A sum of squares for two coupled anharmonic coordinates

(a) A particle in two dimensions has H = −∇² + V with V = 9x⁴ + 2x²y² + y⁴/2 + 2xy (ħ²/2m = 1). E₀ is its lowest energy. Enclose E₀ between a sum of squares and a Gaussian.
(b) As in (a), with V = 9x⁴ + 4x²y² + y⁴/2 + 2xy.
(c) As in (a), with V = 9x⁴ + 9x²y² + y⁴/2 + 2xy.

Bounds are rounded outwards (lower ones down, upper ones up). Gaps and percentages come from the rounded numbers as printed.

(a) For any real vector field W, H = ΣAᵢ†Aᵢ + U with Aᵢ = ∂ᵢ + Wᵢ and U = V + div W − |W|². So E₀ ≥ min U.

W = (x, y) has div W = 2 and |W|² = x² + y², so
  U = 9x⁴ + 2x²y² + y⁴/2 − x² + 2xy − y² + 2
    = 9(x² − y²/18 − 1/18)² + (17/36)(y² − 19/17)² + 3(xy + 1/3)² + 107/102
and E₀ ≥ 107/102 > 1.04.

W = (2x, y) has div W = 3 and |W|² = 4x² + y², so
  U = 9x⁴ + 2x²y² + y⁴/2 − 4x² + 2xy − y² + 3
    = 9(x² − 2/9)² + (1/2)(y² − 1)² + 2(xy + 1/2)² + 14/9
and E₀ ≥ 14/9 > 1.55.

W = (13x/6 + y/3, x/3 + 5y/6) has div W = 3 and |W|² = 173x²/36 + 2xy + 29y²/36, so
  U = 9x⁴ + 2x²y² + y⁴/2 − 173x²/36 − 29y²/36 + 3
    = 9(x² + y²/12 − 173/648)² + (7/16)(y² − 25/54)² + x²y²/2 + 1651/729
and E₀ ≥ 1651/729 > 2.26.

Upper bound. Let ψ² be Gaussian with covariance C = [[α, κ], [κ, β]] and mean 0, so that its kinetic energy is tr C⁻¹/4. Here ⟨V⟩ = 27α² + 2αβ + 4κ² + 3β²/2 + 2κ. With α = 1/6, β = 1/3 and κ = −1/60, E₀ ≤ (300/199 + 150/199) + (3/4 + 101/900 + 1/6 − 1/30) < 3.26.

So 2.26 ≤ E₀ ≤ 3.26, a gap of 30% of the zero-point energy (3.32). Numerically (uncertified) E₀ ≈ 3.161. On the same scale the lower bounds 1.04, 1.55 and 2.26 miss it by 64%, 49% and 27%, and the upper by 3.0%.

(b) W = (x, y) has div W = 2 and |W|² = x² + y², so
  U = 9x⁴ + 4x²y² + y⁴/2 − x² + 2xy − y² + 2
    = 9(x² − 1/18)² + (1/2)(y² − 1)² + 4(xy + 1/4)² + 11/9
and E₀ ≥ 11/9 > 1.22.

W = (2x, y) has div W = 3 and |W|² = 4x² + y², so
  U = 9x⁴ + 4x²y² + y⁴/2 − 4x² + 2xy − y² + 3
    = 9(x² + y²/18 − 2/9)² + (17/36)(y² − 14/17)² + 3(xy + 1/3)² + 97/51
and E₀ ≥ 97/51 > 1.90.

W = (11x/5 + 3y/10, 3x/10 + y) has div W = 16/5 and |W|² = 493x²/100 + 48xy/25 + 109y²/100, so
  U = 9x⁴ + 4x²y² + y⁴/2 − 493x²/100 + 2xy/25 − 109y²/100 + 16/5
    = 9(x² + 5y²/24 − 11/40)² + (7/64)(y² − 9/25)² + (1/4)(xy + 4/25)² + x²/50 + y²/50 + 6247/2500
and E₀ ≥ 6247/2500 > 2.49.

Upper bound. Here ⟨V⟩ = 27α² + 4αβ + 8κ² + 3β²/2 + 2κ. With α = 1/6, β = 1/3 and κ = 0, E₀ ≤ (3/2 + 3/4) + (3/4 + 2/9 + 1/6) = 61/18 < 3.39.

So 2.49 ≤ E₀ ≤ 3.39, a gap of 26% of the zero-point energy (3.41). Numerically (uncertified) E₀ ≈ 3.293. On the same scale the lower bounds 1.22, 1.90 and 2.49 miss it by 61%, 41% and 24%, and the upper by 2.8%.

(c) W = (x, y) has div W = 2 and |W|² = x² + y², so
  U = 9x⁴ + 9x²y² + y⁴/2 − x² + 2xy − y² + 2
    = 9(x² + y²/18 − 1/18)² + (17/36)(y² − 1)² + 8(xy + 1/8)² + 11/8
and E₀ ≥ 11/8 > 1.37.

W = (7x/3, y) has div W = 10/3 and |W|² = 49x²/9 + y², so
  U = 9x⁴ + 9x²y² + y⁴/2 − 49x²/9 + 2xy − y² + 10/3
    = 9(x² + y²/6 − 49/162)² + (1/4)(y² − 5/27)² + 6(xy + 1/6)² + 1702/729
and E₀ ≥ 1702/729 > 2.33.

W = (9x/4 + y/4, x/4 + y) has div W = 13/4 and |W|² = 41x²/8 + 13xy/8 + 17y²/16, so
  U = 9x⁴ + 9x²y² + y⁴/2 − 41x²/8 + 3xy/8 − 17y²/16 + 13/4
    = 9(x² + 2y²/9 − 41/144)² + (1/18)(y² + 11/16)² + 5(xy + 3/80)² + 6367/2560
and E₀ ≥ 6367/2560 > 2.48.

Upper bound. Here ⟨V⟩ = 27α² + 9αβ + 18κ² + 3β²/2 + 2κ. With α = 1/6, β = 1/3 and κ = 0, E₀ ≤ (3/2 + 3/4) + (3/4 + 1/2 + 1/6) = 11/3 < 3.67.

So 2.48 ≤ E₀ ≤ 3.67, a gap of 33% of the zero-point energy (3.64). Numerically (uncertified) E₀ ≈ 3.562. On the same scale the lower bounds 1.37, 2.33 and 2.48 miss it by 60%, 34% and 30%, and the upper by 3.0%.